CH₃ torsion in 3-chloro-4-methylpyridine: the A–E splitting

The CH₃ group of 3-chloro-4-methylpyridine (SMILES Cc1ccncc1Cl) turns about its C–C bond. In cm⁻¹, on 2π-periodic functions,

H = −5.34 d²/dφ² + V, V = 432(1 − cos 3φ)/2 + 3(1 − cos 6φ)/2.

V was fitted to MP2/def2-TZVP energies along a relaxed scan, and F = 5.34 comes from the reduced moment of inertia; the rounded numbers define H.

H mixes the waves exp(imφ) only within a class of m modulo 3. Let E_A and E_E be the lowest levels for m ≡ 0 and m ≡ 1, and bound δ = E_E − E_A. All claims are about this model, not about experiment.

Bounds, including derived ones, are rounded outwards (lower ones down, upper ones up). Widths, ratios and the difference of two Ritz values come from the printed numbers.

With c = cos 3φ, V = 219 − 216c − 3c² ≥ 0. The positive function exp(bc) has local energy Hψ/ψ = V + 48.06(bc − b²(1 − c²)). At b = 1.4 that is 124.8024 − 148.716c + 91.1976c², least at c = 0.815, so by Barta's inequality both levels are at least 64.17.

In plane waves the diagonal is 5.34m² + 217.5, and m is coupled to m ± 3 by −108 and to m ± 6 by −0.75. For E_E keep the 5 waves m = −5, −2, 1, 4, 7, whose diagonal entries are 351, 238.86, 222.84, 302.94, 479.16. The lowest eigenvector of this block is about (0.228, 0.587, 0.679, 0.364, 0.098), and gives E_E ≤ 71.31.

Since V ≥ 0 and E_E ≤ 71.4, on the omitted waves H − E_E is at least the diagonal matrix 5.34m² − 71.4, which is 270.36 at m = −8, 462.6 at m = 10, 574.74 at m = −11 and 831.06 at m = 13, and larger beyond. Eliminating them (a Schur complement) therefore takes at most Σₘ H_am H_mb/(5.34m² − 71.4) from the block, as a matrix in a and b. The corners lose 108²/270.36 + 0.75²/574.74 = 43.143 at m = −5 and 108²/462.6 + 0.75²/831.06 = 25.215 at m = 7; the off-diagonal entries beside them lose 0.300 and 0.175, and the diagonal loses 0.00208 at m = −2 and 0.00122 at m = 4. With 68.29 subtracted from its diagonal, the lowered block has the positive pivots 239.6, 121.6, 58.03, 31.15, 0.21. So E_E ≥ 68.29.

Keeping more waves of least |m| in each class gives:

waves | E_A | E_E | δ | width/final δ | time
1 | ≤ 217.5 | ≤ 222.9 | no bound | – | 1 ms
3 | [28, 87] | [−74, 90] | [−161, 62] | 34000 | 9 ms
5 | [68.99, 70.75] | [68.29, 71.31] | [−2.5, 2.4] | 740 | 20 ms
7 | [69.654, 69.690] | [69.649, 69.724] | [−0.05, 0.07] | 18 | 30 ms
9 | [69.66261, 69.66297] | [69.66914, 69.67006] | [0.0061, 0.0075] | 0.21 | 40 ms
11 | [69.6626677, 69.6626696] | [69.6693055, 69.6693113] | [0.0066359, 0.0066436] | 0.0012 | 70 ms
13 | [69.662667921, 69.662667928] | [69.669306265, 69.669306286] | [0.006638337, 0.006638365] | 4.2×10⁻⁶ | 90 ms

With 1 wave the omitted floor, 48.06 at |m| = 3, is not above the rounded upper bound 217.5, so E_A has no Schur bound. Barta's bound misses E_A by 5.5, or 830 times δ, and the Schur bound overtakes it with 5 waves. The two levels' brackets separate with 9 waves. The difference of two Ritz values is no bound: with 7 waves it is 0.034. For 3-chloro-4-methylpyridine the splitting is 199.01 to 199.02 MHz, 0.00124 of the free rotor's value 5.34 cm⁻¹.

Changing one thing at a time:

change | waves | E_A | δ | lower end/0.006638337
CD₃ (F = 2.7) | 17 | [50.251, 50.252] | [4.300×10⁻⁵, 4.301×10⁻⁵] | 0.00648
CT₃ (F = 1.83) | 19 | [41.621, 41.622] | [1.038×10⁻⁶, 1.039×10⁻⁶] | 0.000156
cos 6φ term dropped | 13 | [68.891, 68.892] | [0.00682528, 0.00682531] | 1.03
coefficient 432 lowered to 370 | 13 | [64.317, 64.318] | [0.01433, 0.01434] | 2.16
coefficient 432 raised to 500 | 13 | [75.099, 75.100] | [0.003003, 0.003004] | 0.452

Without the term in cos 6φ H is Mathieu's operator with q = 432/48.06 ≈ 8.98876. The deep-well formula 288.36·√(2/π)·q^(3/4)·exp(−4√q) gives 0.007394, which is 1.08 times the certified 0.00682528.

Gaps and ratios use the printed bounds unless stated. Intermediate decimals and uncertified values are each rounded from full precision. The final splitting is the row with 13 waves.